Free energy of the spin-½ anisotropic XY model in a field on the triangular lattice with two types of bond at T = 5

The infinite triangular lattice has a site at each integer (x,y). Sites that differ by (1,0) or (0,1) share a bond of type 1, and those that differ by (1,−1) share a bond of type 2. Each site has Pauli matrices X, Y, Z, and H is the sum of −2 XᵢXⱼ − YᵢYⱼ over bonds of type 1, XᵢXⱼ + (1/2) YᵢYⱼ over bonds of type 2 and −Zᵢ over sites. Bound f = −T ln tr e^(−H/T) per site.

Bounds are rounded outwards (lower ones down, upper ones up). Gaps and their scale Δ come from the printed numbers, and Δ is rounded up.

Cover the lattice with copies of a tile of N sites. The product of their Gibbs states gives Nf ≤ −T ln tr e^(−H_tile/T) + ⟨cut bonds⟩ (Gibbs–Bogoliubov). For a lower bound, put bonds related by H's symmetries in one class, and divide each coupling in the tile by the share of its class that the tiles keep. H is then the mean of that tiling's symmetric images, and as f is concave in H, Nf is at least the scaled tile's free energy.

The tile 1 = (0,0), 2 = (0,1), repeated by (1,0) and (0,2), has these levels.
even number of ↓: on ↑↑, ↓↓, [−2, −1; −1, 2] gives −√5, √5
odd number of ↓: on ↑↓, ↓↑, [0, −3; −3, 0] gives −3, 3
The trace is e^(3/5) + e^(0.44721) + e^(−0.4472) + e^(−3/5) ≈ 4.5743, and the cut bonds average zero, so f ≤ −3.8011. It lacks a class of bond, and so gives no lower bound.

The tile 1 = (0,−1), 2 = (−1,0), 3 = (0,0), repeated by (3,0) and (1,1), has these levels.
even number of ↓: on ↑↑↑, ↑↓↓, ↓↑↓, ↓↓↑, [−3, −1, −1, 1/2; −1, 1, 3/2, −3; −1, 3/2, 1, −3; 1/2, −3, −3, 1] gives −7/2, (4 − √73)/2, −1/2, (4 + √73)/2
odd number of ↓: on ↑↑↓, ↑↓↑, ↓↑↑, ↓↓↓, [−1, −3, −3, 1/2; −3, −1, 3/2, −1; −3, 3/2, −1, −1; 1/2, −1, −1, 3] gives −4.596, −5/2, 2.056, 5.040
With them unrounded, the trace is e^(0.92) + e^(7/10) + e^(1/2) + e^(0.45) + e^(1/10) + … ≈ 10.1632, so f ≤ −3.8646. Scaling 1–2, 1–3, 2–3 by 3 makes the trace e^(2.37016) + e^(2.0129) + e^(11/10) + 2e^(7/10) + e^(−0.351) + e^(−3.12) + e^(−3.41) ≈ 25.997, so f ≥ −5.4300.

The tile 1 = (−1,0), 2 = (0,0), 3 = (−1,1), 4 = (0,1), repeated by (2,0) and (0,2), has these levels.
even number of ↓: −8.173, −3.945, −3/2 (×2), −0.005, 3/2, 3.642, 9.981
odd number of ↓: the characteristic polynomial has the factor 16E⁴ − 48E³ − 1376E² + 1740E + 12983, and the levels are −7.938, −7/2, −2.707, −√17/2, 1/2, √17/2, 3.858, 9.786
With them unrounded, the trace is e^(1.63) + e^(1.59) + e^(0.79) + e^(7/10) + e^(0.54) + … ≈ 24.693, so f ≤ −4.0081. Scaling 1–2, 1–3, 2–4, 3–4 by 2 and 2–3 by 4 makes the trace e^(2.92) + e^(2.56) + e^(8/5) + e^(1.26) + 2e^(6/5) + … ≈ 55.65, so f ≥ −5.0239.

These are the bounds from the tiles found to keep the most squared coupling, with times that leave out that search.
N | bonds kept | f ≥ | f ≤ | time
2 | 1 of 6 | – | −3.8011 | <0.01 s
3 | 3 of 9 | −5.4300 | −3.8646 | <0.01 s
4 | 5 of 12 | −5.0239 | −4.0081 | <0.01 s
5 | 7 of 15 | −5.0418 | −4.0055 | 0.01 s
6 | 9 of 18 | −4.8642 | −4.0758 | 0.02 s
7 | 12 of 21 | −4.8998 | −4.0634 | 0.02 s
8 | 14 of 24 | −4.8053 | −4.1069 | 0.04 s
9 | 16 of 27 | −4.7305 | −4.1411 | 0.1 s
10 | 19 of 30 | −4.7656 | −4.1259 | 0.6 s

Now order the sites by y, then x. Give each a shield, a few earlier sites, and let h be its bonds to earlier sites plus its field. By strong subadditivity, f is at least the mean over sites of ⟨h⟩ − T[S(site and shield) − S(shield)]. Each term alone is at least −T ln λmax(R), where R is e^(−h/T) traced over the site.
(0,0) has the earlier neighbours (−1,0), (1,−1), (0,−1), and R has eigenvalues 2.088, 2.094, 2.245, 2.250, 2.510, 2.526, 3.259, 3.264. Its shield then grows by (2,−1), (3,−1).
So −5 ln(3.264) gives f ≥ −5.92. The Markov entropy decomposition instead minimizes that mean over density matrices that agree wherever their images under H's symmetries overlap, with shields grown to k sites. Its gap to the best tiling's f ≤ −4.1411 is given relative to Δ = 0.960, the most that the best lower bound lets f lie below −T ln 2.
k | unknown averages | f ≥ | gap/Δ | time
3 | 37 | −4.4763 | 35% | 0.06 s
4 | 208 | −4.4317 | 30% | 0.2 s
5 | 914 | −4.4256 | 30% | 5 s

These are some uncertified averages in the density matrices that attain those bounds, with a dash where none of them holds the sites.
average | k = 3 | k = 4 | k = 5
⟨XX⟩ on (0,0), (1,0) | 0.261 | 0.310 | 0.314
⟨YY⟩ on (0,0), (1,0) | 0.137 | 0.150 | 0.153
⟨XX⟩ on (0,0), (1,−1) | −0.183 | −0.012 | 0.013
⟨YY⟩ on (0,0), (1,−1) | −0.057 | −0.026 | −0.023
⟨Z⟩ on (0,0) | 0.148 | 0.148 | 0.148
⟨XX⟩ on (0,0), (2,−1) | −0.746 | −0.213 | −0.122
⟨XX⟩ on (−1,0), (2,−1) | – | −0.457 | −0.132
⟨XX⟩ on (0,−1), (2,−1) | – | −0.137 | −0.153

For comparison, the high-temperature series −T ln 2 − (49/8)T⁻¹ + 9T⁻² − (1247/192)T⁻³ is no bound. It is set beside the bounds on f here.
T | k = 4 ≥ | tiles ≤ | series
20 | −14.151 | −14.058 | −14.148
10 | −7.475 | −7.303 | −7.460
5 | −4.432 | −4.141 | −4.383
5/2 | −3.348 | −2.873 | −3.159
5/4 | −3.277 | −2.555 | −3.332